Sums of squares for a spin-½ chain with XXZ, XX and YY terms

Each site n ∈ ℤ has a spin ½, with Pauli matrices Xₙ, Yₙ, Zₙ, and

H = Σₙ [−XₙXₙ₊₁Zₙ₊₂ + 1.5 XₙXₙ₊₁ − 0.5 YₙYₙ₊₁].

Bound the ground-state energy per site, e, by writing H as a constant plus squares.

Bounds are rounded outwards (lower ones down, upper ones up), but values after ≈ are rounded to the nearest. Gaps come from the printed numbers.

Term by term, e ≥ −3. Anticommuting terms do better: (−X₁X₂Z₃ + 1.5X₂X₃ − 0.5Y₃Y₄)² = 3.5, so e ≥ −√3.5 ≥ −1.871.

A square A†A has a nonnegative mean, and a Pauli string's lies in [−1, 1]. Write ≃ for equality once summed over translates.
A = 7 + 2X₂X₃ + 2iX₂Y₃ − 2iY₂X₃ − 2Y₂Y₃ + 4X₃X₄ − 4X₁X₂Z₃ has A†A = 97 + 28X₂X₃ − 28Y₂Y₃ + 56X₃X₄ − 16X₁X₃ + 16X₂X₄ − 56X₁X₂Z₃ + 16X₁Z₂X₃ − 16X₂Z₃X₄ ≃ 97 + 84X₁X₂ − 28Y₁Y₂ − 56X₁X₂Z₃.
The summand of H is then ≃ (1/56) A†A − 97/56, so e ≥ −97/56 ≈ −1.7321.

Matrix-product states of bond dimension χ give e ≤ −1.680 (χ = 2), −1.6839 (χ = 4) and −1.6840 (χ = 8 to 32). The best product state found has −1.6411, which puts the correlation energy at about 0.0429. Gaps to −1.6840 below are fractions of that.

A semidefinite program finds the best squares built from all strings, of limited length, in a window of sites, with leftover terms of H bounded by their size:

most factors | most sites spanned | window | strings | e ≥ | gap | time
1 | 1 | 4 | 13 | −3 | 31× | 0.01 s
1 | 1 | 12 | 37 | −3 | 31× | 0.02 s
2 | 2 | 4 | 40 | −1.7321 | 112% | 0.02 s
2 | 2 | 10 | 112 | −1.720 | 84% | 0.08 s
2 | 3 | 6 | 100 | −1.704 | 47% | 0.06 s
3 | 3 | 4 | 112 | −1.7321 | 112% | 0.05 s
3 | 3 | 6 | 208 | −1.702 | 42% | 0.4 s
2 | 3 | 10 | 184 | −1.699 | 35% | 0.4 s
3 | 3 | 8 | 304 | −1.6929 | 21% | 3 s
3 | 4 | 6 | 397 | −1.702 | 42% | 2 s

So −1.6929 ≤ e ≤ −1.6840. The lower bound comes from the row (3, 3, 8), by a separate certificate that is not printed. The row (2, 3, 10) falls from −1.699 to −1.704 when the squares may not use XₙXₙ₊₁ anywhere, −1.704 without XₙXₙ₊₂, −1.702 without YₙXₙ₊₁, −1.702 without XₙYₙ₊₂, −1.702 without XₙYₙ₊₁, −1.701 without Zₙ, −1.700 without Xₙ and −1.700 without Yₙ. Other strings, which it uses no more than these, were not tested.

uncertified mean | best row's optimum | trial state
XₙXₙ₊₁Zₙ₊₂ | 0.277 | 0.265
XₙXₙ₊₁ | −0.864 | −0.879
YₙYₙ₊₁ | 0.241 | 0.200